Casimir bounds for V₄Cr₄ as a pair of butterflies linked at the wing tips

Sites 1, 2, 5, 6 are V⁴⁺ (s = 1/2); sites 3, 4, 7, 8 are Cr³⁺ (s = 3/2). H = Σ J Sᵢ·Sⱼ over 12 bonds (model values, cm⁻¹):
J = 40 on 1–2, 5–6
J = 30 on 1–3, 1–4, 2–3, 2–4, 5–7, 5–8, 6–7, 6–8
J = 16 on 3–7, 4–8
Bound E₀, the lowest of its 4096 energies, by splitting H into solvable pieces.

Bounds are rounded outwards (lower ones down, upper ones up). Gaps, the slack and its shares come from the printed numbers.

If H is a sum of pieces, E₀ is at least the sum of their lowest eigenvalues. S(A) sums the spins on the sites A, so S(A)² = Σ s(s+1) + 2Σ Sᵢ·Sⱼ. Two such spins of sizes a and b, coupled to c (written a ⊗ b → c), have S(A)·S(B) = [c(c+1) − a(a+1) − b(b+1)]/2. Images are under the 16 symmetries generated by (5 6), (3 4)(7 8), (1 2) and (1 5)(2 6)(3 7)(4 8).

Minimizing each bond, E₀ ≥ −2×40×(1/2)×(1/2 + 1) − 8×30×(1/2)×(3/2 + 1) − 2×16×(3/2)×(3/2 + 1) = −480. That would need S₁·S(2,3,4) = −0.75 − 2×1.25 = −3.25, below its minimum −2.25.

A star is a site with some of its neighbours. A linear program shares the couplings among stars:
  20 S₁·S(2,3,4) ≥ −20×(1/2)×(7/2 + 1) = −45; likewise S₂·S(1,3,4), S₅·S(6,7,8) and S₆·S(5,7,8)
  8 S₃·S(1,2,7) ≥ −8×(3/2)×(5/2 + 1) = −42; likewise S₄·S(1,2,8), S₇·S(3,5,6) and S₈·S(4,5,6)
  2 S₁·S(3,4) ≥ −2×(1/2)×(3 + 1) = −4; likewise S₂·S(3,4), S₅·S(7,8) and S₆·S(7,8)
Pairs in several pieces get their full J: 2×20 = 40 on 1–2; 20 + 8 + 2 = 30 on 1–3; 2×8 = 16 on 3–7 (and pairs equivalent by symmetry). So E₀ ≥ −4×45 − 4×42 − 4×4 = −364. Triangles such as S(1,2,3)² gain nothing. Bicliques such as S(1,2)·S(3,4) gain nothing.

S(A)², S(B)² and S(A)·S(B) commute, so mixed pieces are solvable too, bonded or not:
  22 S(1,2)·S(3,4) + 20 S(1,2)² is least at 1 ⊗ 3 → 2: 22×(−4) + 20×2 = −48 [2 images]
  8 S₃·S(1,2,7) ≥ −8×(3/2)×(5/2 + 1) = −42; likewise S₄·S(1,2,8), S₇·S(3,5,6) and S₈·S(4,5,6)
Pairs in several pieces get their full J: 22 + 8 = 30 on 1–3; 2×8 = 16 on 3–7 (and pairs equivalent by symmetry). Subtract the squares' s(s+1) terms, 80×0.75 = 60. So E₀ ≥ −2×48 − 4×42 − 60 = −324.

Any state's mean energy bounds E₀ from above. A collinear state with 3, 4, 5, 6 down frustrates 1–2, 5–6 and gives −2×36 − 8×22.5 + 2×10 = −232. In a coupled state Sᵢ acts as gᵢS(A) (projection theorem), with g = 1 at first. Joining A to B adds the energy K times the product S(A)·S(B), where K = Σ J gᵢgⱼ over the bonds between them:
  Align S(1,2) to 1: g = 1/2, inner bonds 40×0.25 = 10.
  Align S(3,4) to 3: g = 1/2.
  Align S(5,6) to 1: g = 1/2, inner bonds 40×0.25 = 10.
  Align S(7,8) to 3: g = 1/2.
  S(5,6) with S(7,8), 1 ⊗ 3 → 2: product (6 − 2 − 12)/2 = −4, K = 4×30×(1/2)×(1/2) = 30, energy −120; g scales by (2 − 4)/6 = −1/3 and 4/3.
  S(1,2) with S(5,6,7,8), 1 ⊗ 2 → 3: product (12 − 2 − 6)/2 = 2, K = 0, energy 0; g scales by (2 + 2)/12 = 1/3 and 2/3.
  S(1,2,5,6,7,8) with S(3,4), 3 ⊗ 3 → 0: product (0 − 12 − 12)/2 = −12, K = 4×30×(1/6)×(1/2) + 2×16×(4/9)×(1/2) = 154/9, energy −616/3.
So E₀ ≤ 2×10 − 120 − 616/3 = −916/3, with S = 0.

method | certified E₀ | relative gap to −312.27
12 bonds | ≥ −480.00 | 54%
+ 32 stars | ≥ −364.00 | 17%
+ 4 triangles | ≥ −364.00 | 17%
+ 2 bicliques | ≥ −364.00 | 17%
6 pieces as above | ≥ −324.00 | 3.8%
SDP, ⟨O†O⟩ ≥ 0 for O linear in the spins (7 moments, <0.1 s) | ≥ −462.50 | 48%
SDP, O quadratic (53 moments, <0.1 s) | ≥ −313.55 | 0.41%
collinear | ≤ −232.00 | 26%
coupled | ≤ −305.33 | 2.2%
diagonalization (blocks ≤ 152, <0.1 s) | −312.28 to −312.27 | 0

Uncertified ⟨Sᵢ·Sⱼ⟩, averaged over images, in the ground state (coupled state in brackets): 0.25 (0.25) on 1–2, −0.98 (−1.00) on 1–3, −3.02 (−2.67) on 3–7. The last split's slack, −312.27 + 324 = 11.73, divides among its pieces by how far their means in that state (from unrounded correlations) exceed their minima:
piece | mean | minimum | share with images
8 S₃·S(1,2,7) | −39.86 | −42 | 73%
22 S(1,2)·S(3,4) + 20 S(1,2)² | −46.41 | −48 | 27%

Diagonalization finds S = 0 for the ground state. It puts other total spins, led by 1, above −299.21, so at least 13.06 cm⁻¹ higher.